A strict-correlation bound on the ground state of three electrons hopping on 8 sites of a square lattice

A finite lattice model has three spin-polarized electrons, at most one per site. The sites are A (0,0), B (1,0), C (2,0), D (1,1), E (2,1), F (1,2), G (2,2), H (1,3):

  A B C
    D E
    F G
    H

The Coulomb pair energy 100/r is rounded to w = 100, 71, 50, 45, 35, 33, 32 at squared distances r² = 1, 2, 4, 5, 8, 9, 10. A trap 20r² around D gives the rounded site energies v = A 40, B 20, C 40, D 0, E 20, F 20, G 40, H 80. With n_i counting the particles on site i, the Hamiltonian is Ĥ = T + Σ v_i n_i + W, where W is the total repulsion and T hops with amplitude −t = −50 along the bonds AB, BC, BD, CE, DE, DF, EG, FG, FH. E₀ is its lowest eigenvalue.

Bounds are rounded outwards (lower ones down, upper ones up). Gaps come from the printed numbers.

The pair energies are
    B   C   D   E   F   G   H
A 100  50  71  45  45  35  32
B     100 100  71  50  45  33
C          71 100  45  50  32
D             100 100  71  50
E                  71 100  45
F                     100 100
G                          71

Upper bounds. Without hopping, the best configuration (list of occupied sites) is ACF, with repulsion 50 + 45 + 45 = 140 and site energy 100, so E₀ ≤ 240. A trial vector from diagonalizing 56 states gives E₀ ≤ 38.42, with ⟨n⟩ = A 0.49, B 0.46, C 0.30, D 0.19, E 0.53, F 0.58, G 0.21, H 0.25 (rounding makes them total 3.01). Gaps are relative to the 201.58 that hopping gains.

Lower bounds. For any potential u, Ĥ = (T + Σ (v_i + u_i) n_i) + (W − Σ u_i n_i). The first part describes free fermions, and is at least the sum of its lowest filled levels, which are rounded down here. The second is classical, and is at least its minimum over the 56 configurations.
1. Take u = 0. The filled levels sum to −106.65 − 38.52 − 8.71 = −153.88. The classical minimum is 114, at ACH. So E₀ ≥ −39.88 (gap 39%).
2. Take u = −v, which leaves bare hopping. The filled levels sum to −126.22 − 70.72 − 39.62 = −236.56. The classical minimum is 140 + 100 = 240, at ACF. So E₀ ≥ 3.44 (gap 17%).
3. Take the mean field of the trial occupations, Σ_{j≠i} w_ij ⟨n_j⟩, rounded and shifted: u = (0, 42, 42, 101, 37, 21, 55, 7). The filled levels sum to −55.72 − 10.93 + 19.61 = −47.04. The classical minimum is 192 − 198 = −6, at CDG. So E₀ ≥ −53.04 (gap 45%).
4. Maximize over u, which is Kohn–Sham theory with the strictly correlated functional, and round: u = (12, 43, 26, 68, 47, 43, 38, 0). The filled levels sum to −59.38 − 5.44 + 25.97 = −38.85. The classical minimum is 140 − 81 = 59, at ACF (tied with ACG, ADG, AEF, BEF, BEH and CDH). So E₀ ≥ 20.15 (gap 9.1%).

Before u is rounded, mixtures of the free ground states and of the classical minima share one density, A 0.44, B 0.48, C 0.35, D 0.24, E 0.49, F 0.54, G 0.23, H 0.23 (uncertified). The determinant of the filled levels is itself a trial state, with energy at most 41.7. The gap of 18.27 has two sources: the trial vector lies 2.66 above step 4's sum of levels and 15.61 above its classical minimum. Eight of the vector's likeliest configurations are
configuration | repulsion W | Σu | W − Σu above its minimum | probability
BEF | 71 + 50 + 71 = 192 | 133 | 0 | 0.147
AEF | 45 + 45 + 71 = 161 | 102 | 0 | 0.130
ACF | 50 + 45 + 45 = 140 | 81 | 0 | 0.085
BEH | 71 + 33 + 45 = 149 | 90 | 0 | 0.063
AEH | 45 + 32 + 45 = 122 | 59 | 4 | 0.051
BCF | 100 + 50 + 45 = 195 | 112 | 24 | 0.050
BFG | 50 + 45 + 100 = 195 | 124 | 12 | 0.032
ADF | 71 + 45 + 100 = 216 | 123 | 34 | 0.027

Changing the hopping, with u optimized anew and each gap relative to that hopping's gain:
t | E₀ ≥, with u = 0 | E₀ ≥, best u | E₀ ≤ | gap
2 | 152.8 | 236.53 | 237.64 | 47%
5 | 147.5 | 226.20 | 230.75 | 49%
20 | 93.4 | 159.99 | 173.92 | 21%
50 | −39.9 | 20.15 | 38.42 | 9.1%
200 | −742.6 | −687.25 | −666.64 | 2.3%